Quenched free energy of a disordered hard-core gas on a chain

No two neighbouring sites of an infinite chain may both be occupied. A step adds a site, with weight u if occupied or v if empty. Steps are independently of type A with (u, v) = (6, 1), B with (u, v) = (1, 6) or C with (u, v) = (2, 3), with probabilities 1/2, 1/4 and 1/4. Bound γ = lim ⟨ln Z⟩/N = −βf per step.

Bounds are rounded outwards (lower ones down, upper ones up), and the gaps between them come from the printed numbers.

The state is the last site, empty or occupied. From the old state (row) to the new (column), the transfer matrices are A = [1 6; 1 0], B = [6 1; 6 0] and C = [3 2; 3 0].

By Jensen, averaging Z itself bounds γ from above: (1/2)A + (1/4)B + (1/4)C = [11 15; 11 0]/4 has the characteristic polynomial 16λ² − 44λ − 165 and top eigenvalue (11 + √781)/8 ≈ 4.8683, so γ ≤ 1.5828. Multiplying each type's matrix by some c > 0 only adds ⟨ln c⟩ to γ, but can improve this annealed bound (Morita). Annealing shifts the types' frequencies to 0.3692, 0.4003 and 0.2305, and c = (7, 3, 5) counters that. It gives [47 97; 47 0]/4, with eigenvalue (47 + √20445)/8 ≈ 23.7483, and subtracting (1/2) ln 7 + (1/4) ln 3 + (1/4) ln 5 leaves γ ≤ 1.5176. Such weights on runs of 2 and 3 steps give 1.5070 and 1.50528. From below, ln Z is convex in the entries' logarithms, so each entry may be replaced by its geometric mean: [2.0598 2.9130; 2.0598 0] has eigenvalue 3.6871, and γ ≥ 1.3048.

End the product of matrices with the column e = (3, 1), which doesn't change γ. A step M after the k steps W multiplies Z by a weighted mean of the ratios of WMe's components to We's, whatever came earlier. So the mean logarithms of the least and greatest ratio bound γ.
k = 0: Ae = (9, 3): 3; Be = (19, 18): 19/3 to 18; Ce = (11, 9): 11/3 to 9. So (1/2) ln 3 + (1/4) ln(19/3) + (1/4) ln(11/3) ≤ γ ≤ (1/2) ln 3 + (1/4) ln 18 + (1/4) ln 9, or 1.335 ≤ γ ≤ 1.822.
k = 1: AAe = (27, 9): 3; ABe = (127, 19): 19/3 to 127/9; ACe = (65, 11): 11/3 to 65/9; BAe = (57, 54): 3; BBe = (132, 114): 19/3 to 132/19; BCe = (75, 66): 11/3 to 75/19; CAe = (33, 27): 3; CBe = (93, 57): 19/3 to 93/11; CCe = (51, 33): 11/3 to 51/11. So 1.335 ≤ γ ≤ 1.564.
k = 2: AAAe = (81, 27): 3; AABe = (241, 127): 241/27 to 127/9; AACe = (131, 65): 131/27 to 65/9; ABAe = (381, 57): 3; ABBe = (816, 132): 816/127 to 132/19; ABCe = (471, 75): 471/127 to 75/19; ACAe = (195, 33): 3; ACBe = (435, 93): 87/13 to 93/11; ACCe = (249, 51): 249/65 to 51/11; BAAe = (171, 162): 3; BABe = (781, 762): 781/57 to 127/9; BACe = (401, 390): 401/57 to 65/9; BBAe = (396, 342): 3; BBBe = (906, 792): 151/22 to 132/19; BBCe = (516, 450): 43/11 to 75/19; BCAe = (225, 198): 3; BCBe = (615, 558): 41/5 to 93/11; BCCe = (339, 306): 113/25 to 51/11; CAAe = (99, 81): 3; CABe = (419, 381): 419/33 to 127/9; CACe = (217, 195): 217/33 to 65/9; CBAe = (279, 171): 3; CBBe = (624, 396): 208/31 to 132/19; CBCe = (357, 225): 119/31 to 75/19; CCAe = (153, 99): 3; CCBe = (393, 279): 131/17 to 93/11; CCCe = (219, 153): 73/17 to 51/11. So 1.479 ≤ γ ≤ 1.564.

Gaps are relative to the plain annealed bound's excess over the last row's midpoint, 0.0781.
k | sequences | γ ≥ | γ ≤ | gap | time
2 | 27 | 1.479 | 1.564 | 109% | <0.01 s
3 | 81 | 1.479 | 1.515 | 46% | <0.01 s
4 | 243 | 1.500 | 1.515 | 19% | <0.01 s
5 | 729 | 1.5007 | 1.5063 | 7.2% | <0.01 s
6 | 2,187 | 1.5040 | 1.5063 | 2.9% | <0.01 s
7 | 6,561 | 1.50406 | 1.50496 | 1.2% | 0.02 s
8 | 19,683 | 1.50459 | 1.50496 | 0.47% | 0.09 s
10 | 177,147 | 1.504683 | 1.504740 | 0.073% | 0.8 s

The periodic chain ABCA = [213 774; 33 126] grows at 1.4536 per step, below γ. Long pure stretches, with eigenvalues 3, 3 + √15 and (3 + √33)/2, give 1.4000, below γ.